Moment hierarchy for the mixed-spin (1, 1/2) Heisenberg model on a bond-depleted body-centred cubic lattice, J = (1, 1)

Spins 1 (A sites) and 1/2 (B sites) sit on an infinite body-centred cubic lattice with 5/12 of its bonds removed. Its 3D cell has three sites (A, B1, B2), and B1(0,−1,0) is B1 shifted by (0,−1,0) cells. Each cell's seven bonds form two symmetry classes:
class 1, J₁ = 1: A–B1, A–B1(0,−1,0), A–B1(0,0,1), A–B2, A–B2(0,1,0), A–B2(0,0,−1) (making sheets)
class 2, J₂ = 1: A–A(1,0,0) (making chains)
H = Σ J Sᵢ·Sⱼ counts each bond once, with ħ = 1. Bound the ground-state energy per site, e.

Bounds and proved ranges are rounded outwards (lower ends down, upper ends up). Gaps and percentages come from the printed numbers.

Let c₁, c₂ be the means of ⟨S·S⟩ over each class. Then e = 2c₁ + (1/3)c₂. Squares give a first bound. Their four-spin terms cancel by S×S = iS, and an unbonded pair is given its extreme S·S.
Let S be A's spin, and L₁ the sum over B1, B1(0,−1,0), B1(0,0,1), B2, B2(0,1,0), B2(0,0,−1) and L₂ the sum over A(1,0,0), A(−1,0,0). For U = −4.83 S − L₁ − 0.47 L₂ + iS×(L₁ + 0.47 L₂) and V = 4.83 + S·(L₁ + 0.47 L₂),
  0 ≤ U†·U + V² = 69.9867 + 25.98 S·L₁ + 12.9579 S·L₂ + 3L₁² + 2.82 L₁·L₂ + 0.6627 L₂².
On average S·L₁ = 6c₁, S·L₂ = 2c₂, L₁² ≤ 12, L₁·L₂ ≤ 6 and L₂² ≤ 6, so 155.88 c₁ + 25.9158 c₂ ≥ −126.8829.
Multiplying by 0.01283 gives e ≥ −1.62791 + R, with the remainder R = 0.00006 c₁ + 0.00084 c₂ (rounded away from zero). Since c₁ ≥ −1 and c₂ ≥ −2, R ≥ −0.00174. So e ≥ −1.6297.

Any state bounds e from above. These repeat a unit along the given cell vectors, perhaps with commuting or disjoint gates on top, so that interval arithmetic can evaluate them on the infinite lattice.
optimized unit | repeated by | e ≤
six unentangled spins | (2,0,0) (0,1,0) (0,0,1) | −1.3333
six spins with 14 commuting gates exp(−iθSᶻSᶻ), one a bond, in local axes | (2,0,0) (0,1,0) (0,0,1) | −1.5011
one 12-site cluster | (2,0,0) (0,1,2) (0,1,0) | −1.4244
one 12-site cluster joined by two 4-site and one 3-site gate | (2,0,1) (2,0,−1) (0,1,0) | −1.4716

The matrix ⟨P†Q⟩ over any list of operators is positive semidefinite in every state. A ground state averaged over symmetries keeps its energy, so entries can be equated under translations and 12 point operations, and many vanish or coincide by spin symmetries and time reversal. Optimizing over the remaining entries, or moments, is a semidefinite program, whose dual certificate is verified in interval arithmetic. Lists are centred on A and B1, with 1 included, and reach is the sum of an operator's sites' distances from the centre, in bonds. For example, with A, B1, A(1,0,0) as sites 0 to 2, the matrix's real part, summed over components, includes
P \ Q | S₀ | S₁ | S₂ | iS₀×S₁ | iS₀×S₂
S₀ | 2 | c₁ | c₂ | −c₁ | −c₂
S₁ | c₁ | 3/4 | ⟨S₁·S₂⟩ | c₁ | 0
S₂ | c₂ | ⟨S₁·S₂⟩ | 2 | 0 | c₂
iS₀×S₁ | −c₁ | c₁ | 0 | 1 − (1/2)c₁ | 2⟨S₁·S₂⟩ − Re⟨(S₀·S₁)(S₀·S₂)⟩
iS₀×S₂ | −c₂ | 0 | c₂ | 2⟨S₁·S₂⟩ − Re⟨(S₀·S₁)(S₀·S₂)⟩ | 4 − c₂ − ⟨(S₀·S₂)²⟩

rung | operators added (how many at each centre) | moments | e ≥ | relative gap to −1.5011 | uncertified c₁, c₂ | seconds
1 | Sᵢ to reach 1 (9+4) | 9 | −3.1162 | 108% | −1.22, −2.00 | <0.1
2 | Sᵢ to reach 3 (73+63) | 106 | −3.1162 | 108% | −1.22, −2.00 | 0.1
3 | Sᵢ·Sⱼ on bonds to reach 3 (34+24) | 168 | −2.2574 | 50% | −0.80, −2.00 | 0.2
4 | Sᵢ×Sⱼ on bonds to reach 3 (34+24) | 277 | −1.6008 | 6.6% | −0.61, −1.13 | 0.4
5 | rank-2 SᵢSⱼ on bonds to reach 3 (34+24) | 277 | −1.6008 | 6.6% | −0.61, −1.13 | 0.5
6 | products of spins two steps apart to reach 2 (144+63) | 852 | −1.5552 | 3.6% | −0.60, −1.07 | 1
7 | three-spin products to reach 2 (112+12) | 1118 | −1.5543 | 3.5% | −0.60, −1.07 | 3
8 | Sᵢ to reach 4 (147+137); Sᵢ×Sⱼ on bonds to reach 5 (108+87); three-spin products to reach 4 (240+108) | 4399 | −1.5425 | 2.8% | −0.59, −1.07 | 58
Rank 2 is the symmetric traceless part of the tensor product, and pairs two steps apart get all three products. Three-spin products live on connected triples, as Sᵢ(Sⱼ·Sₖ) and Sᵢ·(Sⱼ×Sₖ). The levels of a two-arm star require 2c₂ ≥ −3, but rungs 1, 2 and 3 have −4.00, −4.00 and −4.00. Rung 4 has −2.26.

Starting from rung 7's −1.5543, each group of operators is either dropped or extended by one shell, and the extensions' gains were used to choose rung 8:
operators | e ≥ if dropped | next reach (how many) | moments | e ≥ if extended
Sᵢ | −1.6019 | 4 (147+137) | 1926 | −1.5479
Sᵢ·Sⱼ on bonds | −1.5590 | 5 (108+87) | 1572 | −1.5543
Sᵢ×Sⱼ on bonds | −1.6071 | 5 (108+87) | 2013 | −1.5488
rank-2 SᵢSⱼ on bonds | −1.5544 | 5 (108+87) | 2467 | −1.5543
products of spins two steps apart | −1.5714 | not run | – | –
three-spin products | −1.5552 | 3 (216+96) | 2019 | −1.5528
Dropping Sᵢ×Sⱼ on bonds costs most, 0.0528 or 99% of that rung's gap. Of the extensions that were run, that of Sᵢ gains most, 0.0064 or 12% of that rung's gap. Adding Sᵢ·Sⱼ on bonds gained 0.8588 at first, but only 0.0047 of that is lost by dropping them now.

Rung 8 raises the −1.6297 worked out above to −1.5425, with a separate certificate that isn't printed. So −1.5425 ≤ e ≤ −1.5011, which is 0.1678 to 0.2092 below the unentangled state's −1.3333. Quantum Monte Carlo on 1080 sites at temperature 1/20 gives an uncertified −1.5234 ± 0.0002, 46% of the way from the lower bound to the upper. Minimizing and maximizing a mean under rung 7 and e ≤ −1.5011 bounds it too.
symmetry-averaged mean | rung 8, uncertified | best trial state | proved range
c₁ | −0.593 | −0.573 | −0.625 to −0.540
c₂ | −1.067 | −1.063 | −1.262 to −0.756
S·S on A–B1(−1,0,0) (2 steps) | 0.444 | not run | 0.302 to 0.495
S·S on A–A(0,1,0) (2 steps) | 0.870 | not run | 0.618 to 0.991
S·S on A–A(1,1,0) (3 steps) | −0.840 | not run | −1.049 to −0.513
S·S on A–B1(−2,0,0) (3 steps) | −0.430 | not run | −0.581 to −0.052
S·S on A–B1(−1,1,1) (4 steps) | 0.433 | not run | not run

At other values of J₂, rung 7 and a state with commuting gates, its repeating unit and angles chosen afresh for each row, give these bounds, beside the rung's uncertified means:
J₂ | e ≥ | e ≤ | relative gap | c₁ | c₂ | S·S on A–B1(−1,0,0)
0.25 | −1.3125 | −1.2523 | 4.8% | −0.62 | −0.80 | 0.38
0.5 | −1.3858 | −1.3308 | 4.1% | −0.61 | −0.94 | 0.42
0.75 | −1.4674 | −1.4141 | 3.8% | −0.61 | −1.01 | 0.44
1.25 | −1.6452 | −1.5910 | 3.4% | −0.59 | −1.11 | 0.46
1.5 | −1.7392 | −1.6833 | 3.3% | −0.58 | −1.14 | 0.46
2 | −1.9340 | −1.8732 | 3.2% | −0.57 | −1.19 | 0.46